Contact wells on a line

(a) A particle on the line has H = −d²/dx² − Σgᵢδ(x − xᵢ) (ħ²/2m = 1), with g = (1/2, 3, 1/2, −1/2, 2) at the points 0, 1, 2, 3, 5. Enclose the lowest energy E₀.
(b) As in (a), with g = (3, 3, 1/2, −1/2, 2).

Bounds are rounded outwards (lower ones down, upper ones up). Gaps and percentages come from the rounded numbers as printed.

(a) At fixed values v on the wells, the least ∫(ψ′² + κ²ψ²) is κv·Mv. A stretch of length L adds coth κL to M's diagonal at both ends and −1/sinh κL between them, and a half-line adds 1. So E₀ ≥ −κ² exactly when κM − diag g ≥ 0, and as no off-diagonal entry is positive it is enough that κ(Mv)ᵢ ≥ gᵢvᵢ for one positive v. Rational e^κ makes M rational.

κ = ln 8 gives (coth, 1/sinh) = (65/63, 16/63) for L = 1 and (4097/4095, 128/4095) for L = 2. With v = (1, 1, 1, 1, 1),
  (16/9) ln 8 ≥ 1/2, as (Mv)₁ = 128/63 − 16/63 = 16/9
  (14/9) ln 8 ≥ 3, as (Mv)₂ = −16/63 + 130/63 − 16/63 = 14/9
  (14/9) ln 8 ≥ 1/2, as (Mv)₃ = −16/63 + 130/63 − 16/63 = 14/9
  (1022/585) ln 8 ≥ −1/2, as (Mv)₄ = −16/63 + 2774/1365 − 128/4095 = 1022/585
  (128/65) ln 8 ≥ 2, as (Mv)₅ = −128/4095 + 8192/4095 = 128/65
so E₀ ≥ −ln²8 > −4.33.

κ = ln 5 gives (coth, 1/sinh) = (13/12, 5/12) for L = 1 and (313/312, 25/312) for L = 2. With v = (2, 7, 2, 1, 1),
  (5/4) ln 5 ≥ 1, as (Mv)₁ = 25/6 − 35/12 = 5/4
  (27/2) ln 5 ≥ 21, as (Mv)₂ = −5/6 + 91/6 − 5/6 = 27/2
  ln 5 ≥ 1, as (Mv)₃ = −35/12 + 13/3 − 5/12 = 1
  (61/52) ln 5 ≥ −1/2, as (Mv)₄ = −5/6 + 217/104 − 25/312 = 61/52
  (25/13) ln 5 ≥ 2, as (Mv)₅ = −25/312 + 625/312 = 25/13
so E₀ ≥ −ln²5 > −2.60.

κ = ln(9/2) gives (coth, 1/sinh) = (85/77, 36/77) for L = 1 and (6577/6545, 648/6545) for L = 2. Then v = (1, 3, 1, 0, 0) has Mv = (54/77, 438/77, 62/77, −36/77, 0), and κv·Mv = (54/77 + 1314/77 + 62/77) ln(9/2) < 1/2 + 27 + 1/2 = Σgv². So E₀ ≤ −ln²(9/2) < −2.26.

So −2.60 ≤ E₀ ≤ −2.26, a gap of 15% of |E₀|. Numerically (uncertified) E₀ ≈ −2.333. On the same scale the lower bounds −4.33 and −2.60 miss it by 86% and 11%, and the upper by 3.1%.

(b) κ = ln 8 gives (coth, 1/sinh) = (65/63, 16/63) for L = 1 and (4097/4095, 128/4095) for L = 2. With v = (1, 1, 1, 1, 1),
  (16/9) ln 8 ≥ 3, as (Mv)₁ = 128/63 − 16/63 = 16/9
  (14/9) ln 8 ≥ 3, as (Mv)₂ = −16/63 + 130/63 − 16/63 = 14/9
  (14/9) ln 8 ≥ 1/2, as (Mv)₃ = −16/63 + 130/63 − 16/63 = 14/9
  (1022/585) ln 8 ≥ −1/2, as (Mv)₄ = −16/63 + 2774/1365 − 128/4095 = 1022/585
  (128/65) ln 8 ≥ 2, as (Mv)₅ = −128/4095 + 8192/4095 = 128/65
so E₀ ≥ −ln²8 > −4.33.

κ = ln 6 gives (coth, 1/sinh) = (37/35, 12/35) for L = 1 and (1297/1295, 72/1295) for L = 2. With v = (4, 4, 1, 1, 1),
  (48/7) ln 6 ≥ 12, as (Mv)₁ = 288/35 − 48/35 = 48/7
  (236/35) ln 6 ≥ 12, as (Mv)₂ = −48/35 + 296/35 − 12/35 = 236/35
  (2/5) ln 6 ≥ 1/2, as (Mv)₃ = −48/35 + 74/35 − 12/35 = 2/5
  (430/259) ln 6 ≥ −1/2, as (Mv)₄ = −12/35 + 2666/1295 − 72/1295 = 430/259
  (72/37) ln 6 ≥ 2, as (Mv)₅ = −72/1295 + 2592/1295 = 72/37
so E₀ ≥ −ln²6 > −3.22.

κ = ln(11/2) gives (coth, 1/sinh) = (125/117, 44/117) for L = 1 and (14657/14625, 968/14625) for L = 2. Then v = (1, 1, 0, 0, 0) has Mv = (22/13, 206/117, −44/117, 0, 0), and κv·Mv = (22/13 + 206/117) ln(11/2) < 3 + 3 = Σgv². So E₀ ≤ −ln²(11/2) < −2.90.

So −3.22 ≤ E₀ ≤ −2.90, a gap of 10% of |E₀|. Numerically (uncertified) E₀ ≈ −3.106. On the same scale the lower bounds −4.33 and −3.22 miss it by 39% and 3.7%, and the upper by 6.6%.